Three proposed lower bounds for one electron and charges 3 and 3/4 at R = 0.2

In atomic units and in the continuum, h = −∇²/2 − 3/r₁ − 3/(4r₂), with the centres fixed 0.2 apart. E is its lowest level.
Test these claims.
(a) By Teller's theorem the total energy, with the repulsion (9/4)/0.2, is at least that of the separated parts, so E ≥ −9/2 − (9/4)/0.2.
(b) The first atom has at least −9/2, and by Newton's theorem its cloud feels at most (3/4)/0.2 from the other centre, so E ≥ −9/2 − (3/4)/0.2.
(c) exp(−3r₁ − 3r₂/4) has the local energy −153/32 − (9/4)·cos θ, with θ the angle at the electron. Where r₁ = r₂ = 0.2, θ = 60°, and the electron is mostly closer, so E ≥ −153/32 − 9/8.

Final and intermediate bounds are rounded outwards (lower ones down, upper ones up), with their coefficients and those of P rounded in the safe direction. The gap comes from the printed bounds.

1. A bound that holds. Put ξ = (r₁ + r₂)/0.2, η = (r₂ − r₁)/0.2, x = (1 − η)/2 and ψ = (ξ + c)^σ·e^(βη − pξ)P(x), with σ = 0.75/(2p) − 1. Then hψ/ψ + 2p²/0.2² = (GP/P − f)/(2r₁r₂), where y = 1/(ξ + c),
f = σ[2pc + σ + 1 − 2(p(c² − 1) + cσ)y + (σ − 1)(c² − 1)y²] and GP = x(1 − x)(4(p² − β²)P + 4βP′ − P″) + (1 − 2x)((2β − 0.45)P − P′).
By Barta's inequality, P > 0 and GP ≥ P·max f prove that h is at least −2p²/R², with R the distance between the centres. P comes from the power series, and a polynomial is nonnegative on [0, 1] if its coefficients' running sums are.
At p = 0.365, σ = 0.75/0.73 − 1 ≈ 0.027397, and c = 1 gives f ≤ 0.0482 − 0.0015y ≤ 0.0482 for 0 < y ≤ 1/2.
With β = 0.2, P = 1 − 0.1x + 0.05x² has GP − 0.0482P = 0.0018 + 0.00272x + 0.0349x² − 0.019065x³ − 0.018645x⁴, with running sums 0.0018, 0.00452, 0.03942, 0.020355, 0.00171.
So E ≥ −2·0.365²/0.2² ≥ −6.662.

2. A trial state. Take e^(−0.36ξ)Y with Y = 1 + 0.23η + 0.04η². The volume element is (ξ² − η²)dξ dη. So for charges Z₁ and Z₂ and a decay rate w in ξ, ⟨h⟩ = 2⟨w²(ξ² − 1) + (1 − η²)Y′²/Y² − R(Z₁ + Z₂)ξ − R(Z₁ − Z₂)η⟩/(R²⟨ξ² − η²⟩), with separate averages over ξ and η. The weight e^(−0.72ξ) on ξ > 1 gives ⟨ξ⟩ = 43/18 and ⟨ξ²⟩ = 1237/162. Also
Y² = 1 + 0.46η + 0.1329η² + 0.0184η³ + 0.0016η⁴ and (1 − η²)Y′² = 0.0529 + 0.0368η − 0.0465η² − 0.0368η³ − 0.0064η⁴.
The weight Y² has mean 1.04462 on |η| < 1, and gives ⟨η⟩ ≈ 0.15031, ⟨η²⟩ ≈ 0.34476 and ⟨(1 − η²)Y′²/Y²⟩ = 1806/52231. So
⟨h⟩ ≈ 2(0.36²·6.6358 + 0.034577 − 0.75·2.3889 − 0.45·0.15031)/(0.2²(7.6358 − 0.34476)), and ⟨h⟩ ≤ −6.615.

3. The claims.
(a) comes to −15.75. That's true, as E ≥ −6.662, but the argument fails. Teller's theorem is about the Thomas–Fermi functional, not the Schrödinger equation.
(b) comes to −8.25. That's true, as E ≥ −6.662, but the argument fails. Newton's theorem needs a spherical cloud, and the electron can move towards the other centre.
(c) comes to −5.907 (rounded down), and is false: the trial state lies at least 0.708 below it. Barta's bound needs the least local energy anywhere, however unlikely the place. On the axis beyond either centre θ = 0, which gives −225/32.

Result: −6.662 ≤ E ≤ −6.615. The gap is 0.71% of the trial state's total binding, 6.615.